Glauber dynamics of the Ising ferromagnet on the honeycomb bilayer

Every site of the honeycomb bilayer (each site has 3 in-plane bonds and 1 interlayer bond) has a spin + or −. A configuration's weight has a factor 2 per in-plane bond with equal spins and 4/3 per interlayer bond with equal spins. At rate 1 each site is redrawn given the rest. Bound the generator's least nonzero decay rate Δ, for all large periodic systems whose sides are multiples of 6 cells.

All bounds and ranges are rounded outwards (lower limits down, upper ones up). The percentage width comes from the printed bounds.

Dobrushin's bound. A one-site difference between two coupled copies heals at rate 1. It spreads to a neighbour no faster than its influence, the total variation by which it changes that neighbour's law. So Δ ≥ 1 − Σ influence. Throughout, outside neighbours are treated as independent, even if shared or adjacent, which only adds cases. A site's law, as one neighbour (the partner) changes, with one row for each value of its odds:
other neighbours | odds +:− without the partner | P(+) if the partner is +, − | influence
in-plane bond:
in-plane ++, interlayer + | 16:3 | 32/35, 8/11 | 72/385
in-plane ++, interlayer − | 3:1 | 6/7, 3/5 | 9/35
in-plane +−, interlayer + | 4:3 | 8/11, 2/5 | 18/55
in-plane +−, interlayer − | 3:4 | 3/5, 3/11 | 18/55
in-plane −−, interlayer + | 1:3 | 2/5, 1/7 | 9/35
in-plane −−, interlayer − | 3:16 | 3/11, 3/35 | 72/385
interlayer bond:
in-plane +++ | 8:1 | 32/35, 6/7 | 2/35
in-plane ++− | 2:1 | 8/11, 3/5 | 7/55
in-plane +−− | 1:2 | 2/5, 3/11 | 7/55
in-plane −−− | 1:8 | 1/7, 3/35 | 2/35
Here 1 − (3·18/55 + 1·7/55) is −6/55, so it fails.

Pairs. Minus the generator is a sum H of projectors hₓ = 1 − (conditional average over site x), which commute unless adjacent, so H² ≥ H + Σ{h,h′} over bonds. Also {h,h′} ≥ −c(h + h′), with c the two sites' maximal correlation given the rest. The largest distinct values:
bond | their odds without each other | joint weights | c²
in-plane | 4:3, 4:3 | [[16,6], [6,9]] | 108²/(22·15·22·15) = 324/3025
interlayer | 2:1, 2:1 | [[8,3], [3,2]] | 7²/(11·5·11·5) = 49/3025
So the largest c on each bond equals the largest influence, and this gains nothing on Dobrushin.

The coefficient of h may depend on the other sites, which h leaves alone. An exact check shows {h,h′} + ah + a′h′ ≥ 0 with these a, listed by the site's odds without its partner, for partner +, −:
in-plane bond: 16:3 → 0.3132, 0.1722; 3:1 → 0.3132, 0.2439; 4:3 → 0.3486, 0.3128; 3:4 → 0.3128, 0.3486; 3:16 → 0.1722, 0.3132; 1:3 → 0.2439, 0.3132
interlayer bond: 8:1 → 0.0572, 0.0572; 2:1 → 0.1273, 0.1273; 1:2 → 0.1273, 0.1273; 1:8 → 0.0572, 0.0572
Over its bonds, a site's a add up, for example, to 3·0.3132 + 0.0572 = 0.9968 amid in-plane +++, interlayer +; 3·0.3132 + 0.0572 = 0.9968 amid in-plane +++, interlayer −; 0.1722 + 2·0.3486 + 0.1273 = 0.9967 amid in-plane ++−, interlayer +; 0.2439 + 2·0.3128 + 0.1273 = 0.9968 amid in-plane ++−, interlayer −; 2·0.3128 + 0.2439 + 0.1273 = 0.9968 amid in-plane +−−, interlayer +; 2·0.3486 + 0.1722 + 0.1273 = 0.9967 amid in-plane +−−, interlayer −; 3·0.3132 + 0.0572 = 0.9968 amid in-plane −−−, interlayer +. The largest possible sum is 0.9968, so Δ ≥ 0.0032.

Clusters. A semidefinite program shares the products in H² among the bonds and the connected sets of k sites, so that each set's Σb{h,h′} + Σah is ≥ 0 for every boundary. Then Δ ≥ 1 − Σa, summed over the sets that contain a site.
k | shapes | boundary cases | Δ ≥ (each a constant) | Δ ≥ (each a depends on the neighbours) | unknowns in the latter | seconds
2 | 2 | 31 | fails (≈ −0.11) | 0.00342 | 20 | 0.03
3 | 2 | 187 | fails (≈ −0.059) | 0.0353 | 81 | 0.3
4 | 6 | 1097 | fails (≈ −0.016) | 0.0487 | 207 | 9
Without the positive products of non-neighbours, k = 4 gives 0.0334.

Upper bound. Δ ≤ ⟨H²⟩/⟨H⟩ for any test function. Take Σεₓuₓ, with u = 1, −1 on +, − and ε of one sign. With dₓ = hₓuₓ, the ratio is 1 + 2Σ_bonds Re(ε*ε′)⟨dd′⟩/Σ_sites |ε|²⟨d²⟩. Each average lies between its extremes over all boundary conditions of a surrounding patch:
patch | ⟨d²⟩ | ⟨dd′⟩ in-plane | ⟨dd′⟩ interlayer | Δ ≤
8 sites (0.01 s) | 0.502 to 0.787 | −0.23 to −0.115 | −0.0882 to −0.0411 | 0.510
10 sites (0.01 s) | 0.525 to 0.777 | −0.226 to −0.12 | −0.0878 to −0.0431 | 0.482
14 sites (0.02 s) | 0.568 to 0.75 | −0.219 to −0.129 | −0.0864 to −0.0478 | 0.421
20 sites (0.4 s) | 0.589 to 0.739 | −0.205 to −0.146 | −0.0803 to −0.0544 | 0.334
Per cell, the last is 1 + (−12·0.146 − 4·0.0544)/(4·0.739). So 0.0487 ≤ Δ ≤ 0.334, a width of 85% of the upper bound.